Two protons and three neutrons in the 0d5/2 shell with J = 0 and J = 5 pairing: bounds on the lowest I = 5/2, T = 1/2 level

Two protons and three neutrons occupy one j = 5/2 orbit, a finite basis of 12 states, as in the simplest model of ²¹Ne on a ¹⁶O core. In MeV,
H = −n₀ − n₅,
where n_J counts the pairs of angular momentum J = 0, …, 5 (isospin 1 for even J, 0 for odd). Bound E, the lowest of the four levels with total spin I = 5/2 and isospin T = 1/2.

Bounds are rounded outwards (lower ones down, upper ones up). Gaps and percentages come from the printed numbers.

⟨H⟩ depends only on the mean n_J ≥ 0, so minimizing it under any conditions that every state obeys bounds E from below. There are 5·4/2 = 10 pairs, so E ≥ 10·(−1) = −10. Written as a sum over pairs, T² fixes Y = n₀ + n₂ + n₄ at T(T + 1)/2 + 3·5·3/8 = 6. Likewise I² fixes X = 2 n₁ + 6 n₂ + 12 n₃ + 20 n₄ + 30 n₅ at I(I + 1) + 5·3·j(j + 1) = 35/4 + 525/4 = 140. These sum rules give −9.00, at n₀ = 5, n₄ = 1 and n₅ = 4.

The square of the rank-k multipole operator (k = 2, …, 5) can't be negative. Recoupled into pairs, it is G_k = 5 + 2 Σ R_k(J) n_J ≥ 0, with R_k(J) = −6(−1)^J{5/2 5/2 J; 5/2 5/2 k} (a 6j symbol). The isovector one (k ≥ 1) is G′_k = 15 + 2 (Σ_(J even) − 3 Σ_(J odd)) R_k(J) n_J ≥ 0. The SO(5) quasi-spin Casimir gives n₀ = [(5 − v)(13 − v)/4 + t(t + 1) − 3/4]/6 at seniority v and reduced isospin t. State counting allows (v, t) = (1, 1/2), (3, 1/2) and (5, 1/2), with n₀ = 2, 5/6 and 0, so n₀ ≤ 2.

Of these 10 inequalities the minimum violates four. Each step imposes the violated one that raises the bound most. Bounds come from the unrounded minima.
1. Imposing n₀ ≤ 2 gives E ≥ −5.86, at n₀ = 2, n₁ = 1/7, n₂ = 4 and n₅ = 27/7. In its place, G₅ (which was −5.0) would give −6.10, G′₁ (which was −12) would give −6.78 and G₃ (which was −5.0) would give −7.62.
2. G′₁ = 15 − (70 n₀ − 186 n₁ + 46 n₂ − 66 n₃ − 10 n₄ + 150 n₅)/35 is −10.0 there. Imposing G′₁ ≥ 0 gives E ≥ −5.08, at n₀ = 2, n₁ ≈ 0.9263, n₂ ≈ 2.433, n₄ ≈ 1.567 and n₅ ≈ 3.074. In its place, G₅ (which was −1.6) would give −5.27.
Now all 10 hold. The linear program's multipliers give a certificate, in which no term after the first is negative in this sector. Using Σ n_J = 10,
H = −2273/448 + (5/14) n₃ + (2 − n₀) + (5/64) G′₁ + (31/56) (Y − 6) − (1/112) (X − 140) ≥ −2273/448.
Leaving out one group at a time, the linear program falls to −5.57 without seniority and to −5.27 without the G′_k, and can spare the even-rank G_k or the odd-rank G_k.

Trial states in this sector bound E from above. The one of seniority 1, with n_J ≈ 2.00, 0.57, 1.43, 1.33, 2.57, 2.10, gives E ≤ −4.09. One of greatest G₂, with n_J ≈ 1.61, 0.97, 2.24, 0.51, 2.15, 2.52, gives E ≤ −4.12. The best I = 5/2, T = 1/2 vector in 28 determinants (10 ms), with n_J ≈ 1.89, 0.79, 1.80, 0.83, 2.31, 2.38, gives E ≤ −4.26. The best vector's excess of 0.82 MeV over −5.08 comes from the certificate's terms (multiplier times value in the unrounded state), led by (5/64)·5.10 for G′₁ (49%), (5/14)·0.830 for n₃ (36%) and 1·0.114 for (2 − n₀) (14%). The other 1% is rounding.

For O of the form a†a†a† (T1) or a†a†a (T2), the three-body terms of O†O + OO† ≥ 0 cancel, which leaves 25 matrix conditions on the n_J, of size ≤ 6. Step 2 violates ten, above all T2 at rank 7/2 and isospin 1/2. That one implies −77 n₀ + 230 n₁ − 23 n₂ + 186 n₃ + 36 n₄ − 55 n₅ ≥ 0, where step 2 has −110, and this cut alone gives −4.81. With all 25, a minimum (uncertified) has n_J ≈ 2.00, 0.95, 1.95, 0.34, 2.05, 2.71.
conditions | E ≥ | gap | time
sum rules | −9.00 | 269% | <1 ms
linear program | −5.08 | 47% | 1 ms
+ T1 | −4.93 | 38% | 20 ms
+ T2 | −4.71 | 26% | 30 ms
Gaps to the upper bound are shares of the 1.76 MeV of binding below −2.50, the mean energy of all T = 1/2 states. So −4.71 ≤ E ≤ −4.26 MeV, with the lower bound from the T2 row, whose own certificate isn't printed.

For 5 nucleons and I = 5/2, each isospin has its own value of Y, and so its own two lower bounds and upper bound:
T | levels | linear program | + T1, T2 | E ≤
1/2 | 4 | −5.08 | −4.71 | −4.26
3/2 | 2 | −3.68 | −3.32 | −2.89
5/2 | 1 | −0.67 | −0.67 | −0.66
This proves that T = 1/2 lies lowest, by at least 0.94 MeV.